Weighted Anderson clusters for the spin-3/2 Heisenberg J₁–J₂ chain with three-site exchange

Each site n ∈ ℤ has a spin Sₙ of length 3/2 (ħ = 1), and

H = Σₙ [Sₙ·Sₙ₊₁ + 2 Sₙ·Sₙ₊₂ + 0.5 {Sₙ·Sₙ₊₁, Sₙ₊₁·Sₙ₊₂}],

where braces are an anticommutator. Bound the ground-state energy per site, e, by sharing each coupling among its copies in a finite cluster, equally and then optimally.

Gaps come from the printed, rounded bounds.

If the translates of K add up to H, then e is at least K's lowest level. All bounds are verified and rounded outwards. On S₁S₂S₃, equal shares give

K = (1/2) (S₁·S₂ + S₂·S₃ + {S₁·S₂, S₂·S₃}) + 2 S₁·S₃.

For total spin 3/2, with S₁ + S₂ of length 0, 1, 2 or 3, the matrix is [[−15/8, −95√3/16, 0, 0], [−95√3/16, −5/4, −13√15/10, 0], [0, −13√15/10, −3, −9√35/80], [0, 0, −9√35/80, −105/8]]. The sectors of K begin at −5.9375 for total spin ½ (2 multiplets), −13.37904 for 3/2 (4), −7.759 for 5/2 (3), 0.5625 for 7/2 (2) and 11.8125 for 9/2 (1). So e ≥ −13.380.

On S₁…S₅, equal shares give

K = (1/4) (S₁·S₂ + S₂·S₃ + S₃·S₄ + S₄·S₅) + (2/3) (S₁·S₃ + S₂·S₄ + S₃·S₅) + (1/6) ({S₁·S₂, S₂·S₃} + {S₂·S₃, S₃·S₄} + {S₃·S₄, S₄·S₅}).

The lowest sectors of K begin at −10.182 for total spin ½ (20 multiplets), −12.174 for 3/2 (34), −10.486 for 5/2 (36) and −8.050 for 7/2 (30). So e ≥ −12.174.

The lowest multiplet has ⟨S₁·S₂⟩ = −0.35, ⟨S₂·S₃⟩ = −0.23, ⟨S₃·S₄⟩ = −0.23 and ⟨S₄·S₅⟩ = −0.35; ⟨S₁·S₃⟩ = −2.76, ⟨S₂·S₄⟩ = −3.08 and ⟨S₃·S₅⟩ = −2.76; ⟨{S₁·S₂, S₂·S₃}⟩ = −12.19, ⟨{S₂·S₃, S₃·S₄}⟩ = −12.54 and ⟨{S₃·S₄, S₄·S₅}⟩ = −12.19. To first order, moving part of a positive coupling to a copy with a higher mean raises the level. Optimizing and rounding gives

K = −0.22 S₁·S₂ + 0.72 S₂·S₃ + 0.72 S₃·S₄ − 0.22 S₄·S₅ + 0.9 S₁·S₃ + 0.2 S₂·S₄ + 0.9 S₃·S₅ + 0.18 {S₁·S₂, S₂·S₃} + 0.14 {S₂·S₃, S₃·S₄} + 0.18 {S₃·S₄, S₄·S₅}.

The lowest sectors of K begin at −11.993 for total spin 3/2, −11.112 for 5/2, −11.182 for 7/2 and −11.609 for 9/2. So e ≥ −11.993. This cluster's −11.992 in the table below uses the shares before rounding.

Matrix-product states of bond dimension χ give e ≤ −10.535 (χ = 2), −11.127 (χ = 4), −11.238 (χ = 8), −11.273 (χ = 16), −11.283 (χ = 32) and −11.285 (χ = 48). The table has each cluster's lower bound with equal shares, that level's total spin, and the bound with optimized shares. A gap is the distance to −11.285 as a fraction of |e| ≈ 11.285.

cluster | states | equal shares | total spin | gap | optimized | gap | time
S₁S₂S₃ | 64 | −13.380 | 3/2 | 19% | −13.380 | 19% | 0.01 s
S₁…S₄ | 256 | −14.040 | 0 | 24% | −13.380 | 19% | 0.02 s
S₁…S₅ | 1024 | −12.174 | 3/2 | 7.9% | −11.992 | 6.3% | 0.09 s
S₁…S₆ | 4096 | −12.650 | 0 | 12% | −11.840 | 4.9% | 0.6 s
S₁…S₇ | 16384 | −11.761 | 3/2 | 4.2% | −11.671 | 3.4% | 2 s

So −11.671 ≤ e ≤ −11.285. The lower bound comes from the row S₁…S₇, whose shares are listed below. On S₁…S₆ optimizing gains 0.810. With the rest kept equal, reweighting Sₙ·Sₙ₊₁ alone recovers 97% of the unrounded gain; Sₙ·Sₙ₊₂ alone, 1%; {Sₙ·Sₙ₊₁, Sₙ₊₁·Sₙ₊₂} alone, 16% (separate gains need not add up).

On S₁…S₇, the rounded shares below, listed from left to right, prove e ≥ −11.671. At the optimum, some state of the lowest level gives all copies of a term one mean. The means are uncertified.

term | copies' means at equal shares | new shares | common mean at the optimum | trial state
Sₙ·Sₙ₊₁ | −0.40, −0.31, −0.28, −0.28, −0.31, −0.40 | −0.04, 0.22, 0.32, 0.32, 0.22, −0.04 | −0.316 | −0.319
Sₙ·Sₙ₊₂ | −2.74, −2.65, −2.45, −2.65, −2.74 | 0.36, 0.33, 0.62, 0.33, 0.36 | −2.620 | −2.498
{Sₙ·Sₙ₊₁, Sₙ₊₁·Sₙ₊₂} | −12.74, −12.16, −11.59, −12.16, −12.74 | 0.06, 0.11, 0.16, 0.11, 0.06 | −12.228 | −11.940

Periodic rings have the uncertified energies per site −8.0801 for 6 sites (above [−11.671, −11.285]), −9.3016 for 7 (above) and −11.6550 for 8 (inside).

With coupling J on {Sₙ·Sₙ₊₁, Sₙ₊₁·Sₙ₊₂}, the cluster S₁…S₅ has these rounded best shares. The upper bounds use χ ≤ 16.

J | equal-share bound | shares of Sₙ·Sₙ₊₁ | Sₙ·Sₙ₊₂ | {Sₙ·Sₙ₊₁, Sₙ₊₁·Sₙ₊₂} | e ≥ | e ≤
0.25 | −9.165 | −0.07, 0.57, 0.57, −0.07 | 1.12, −0.24, 1.12 | 0.03, 0.19, 0.03 | −8.846 | −8.318
0.75 | −15.281 | −0.2, 0.7, 0.7, −0.2 | 0.8, 0.4, 0.8 | 0.3, 0.15, 0.3 | −15.171 | −14.270
1 | −18.420 | −0.26, 0.76, 0.76, −0.26 | 0.68, 0.64, 0.68 | 0.44, 0.12, 0.44 | −18.365 | −17.279
1.5 | −24.786 | −0.35, 0.85, 0.85, −0.35 | 0.5, 1, 0.5 | 0.65, 0.2, 0.65 | −24.752 | −23.313